Orientation of ¹⁹⁷Au²⁷Al in 80 kV/cm and 20 GW/cm²

Treat ¹⁹⁷Au²⁷Al as a rigid linear rotor with B = 3.833 GHz. A static field of 80 kV/cm acts on its dipole of 1.57 D, and a nonresonant laser of 20 GW/cm², polarized along that field, acts on its polarizability anisotropy of 9.3 Å³ (B3LYP/def2-TZVPPD). The coupling is 0.5034 GHz per D·kV/cm and 0.3163 GHz per Å³·GW/cm². In units of B, rounded, with constants dropped and nuclear spin ignored,

H = J² − 16.5 cos θ − 15.3 cos²θ,

where θ is the angle between axis and field. The angular momentum J has projection M = 3 on the field. Bound the lowest energy E in this sector, and its ⟨cos θ⟩. All claims are about this model, not about experiment.

Bounds, including derived ones and the tabulated min U and max U, are rounded outwards (lower ones down, upper ones up). Slacks come from the printed numbers.

Put c = cos θ and write the state's θ dependence as (1 − c²)^(3/2)f(c). Then H takes f to −(1 − c²)f″ + 8cf′ + (12 − 16.5c − 15.3c²)f. Dropping the derivatives gives E ≥ −19.80, from c = 1. The field-free state f = 1 has ⟨c⟩ = 0 and ⟨c²⟩ = 1/9, so E ≤ 10.300.

For f = exp(∫W dc) the local energy is

U = 12 − 16.5c − 15.3c² + 8cW − (1 − c²)(W′ + W²),

and Barta's inequalities put E between its least and greatest values on [−1, 1]. The least is concave in W, so finding a good polynomial W is a convex problem.

W = 2.1 gives U = 7.59 + 0.3c − 10.89c², with minima −3.60 at c = −1 and −3.00 at c = 1.

W = 2.22 + 1.12c gives U = 5.9516 − 3.7128c − 1.546c² + 4.9728c³ + 1.2544c⁴, with minima 4.400 at c = −1 and 4.384 at c = 0.55.

W = 2.4387 + 1.008c − 0.377c² gives U ≈ 5.04474 − 1.15282c + 0.54197c² + 1.90645c³ − 0.96484c⁴ − 0.76003c⁵ + 0.14213c⁶, with minima 4.7704 at c = −1, 4.7570 at c = 0.45 and 4.7576 at c = 1.

In the table, Ritz's upper bound uses a polynomial f of one degree more than W. Degree 25 gives E ≤ 4.82230440, which is 5.48 below the field-free state's energy. Slack is the distance from min U up to that bound, relative to 5.48. The moments are those of the dual optimum, an uncertified distribution on the lowest points of U.

degree of W | min U | slack | max U | Ritz | ⟨c⟩ | ⟨c²⟩ | time
0 | −3.6 | 154% | 7.6 | 7.0 | 0.000 | 1.000 | 30 ms
1 | 4.38 | 8.1% | 7.0 | 5.38 | 0.469 | 0.341 | 50 ms
2 | 4.757 | 1.2% | 5.49 | 4.920 | 0.488 | 0.306 | 80 ms
3 | 4.8203 | 0.037% | 4.98 | 4.834 | 0.489 | 0.301 | 100 ms
5 | 4.822215 | 0.0016% | 5.55 | 4.822367 | 0.489 | 0.300 | 200 ms
7 | 4.8223005 | 7.1×10⁻⁵% | 4.836 | 4.82230452 | 0.489 | 0.300 | 300 ms

The state of degree 25 has ⟨c⟩ = 0.489 and ⟨c²⟩ = 0.300. Altogether 4.8223005 ≤ E ≤ 4.82230440, or about 18.48 GHz for ¹⁹⁷Au²⁷Al. Barta's lower bound is closer than Ritz's upper one at degree 1, 2 and 3. The constant W = 16.5/8 would make U flat, and the bound exact, if the cos²θ coupling were W² ≈ 4.25 in place of 15.3.

E is concave in the coupling x = 16.5 of cos θ, with slope −⟨cos θ⟩. Lower bounds on either side (each from its own W), with the Ritz bound at x (rounded up), therefore enclose the slope. W of degree 0 gives E ≥ −4 at x = −13.5 and E ≥ −14 at 46.5, so (−4 − 5)/30 ≤ ⟨cos θ⟩ ≤ (5 + 14)/30, or −0.30 ≤ ⟨cos θ⟩ ≤ 0.64. W of degree 1 gives E ≥ 8.5 at x = 6.5 and E ≥ −0.7 at 26.5, so (8.5 − 4.9)/10 ≤ ⟨cos θ⟩ ≤ (4.9 + 0.7)/10, or 0.36 ≤ ⟨cos θ⟩ ≤ 0.56. W of degree 7 gives E ≥ 4.836962 at x = 16.47 and E ≥ 4.807628 at 16.53, so (4.836962 − 4.822305)/0.03 ≤ ⟨cos θ⟩ ≤ (4.822305 − 4.807628)/0.03, or 0.48856 ≤ ⟨cos θ⟩ ≤ 0.48924. The mean dipole of ¹⁹⁷Au²⁷Al along the field is between 0.7670 and 0.7682 D.

Gaps and ratios use the printed bounds unless stated. Intermediate decimals and uncertified values are each rounded from full precision. The final lower bound is the table's at degree 7.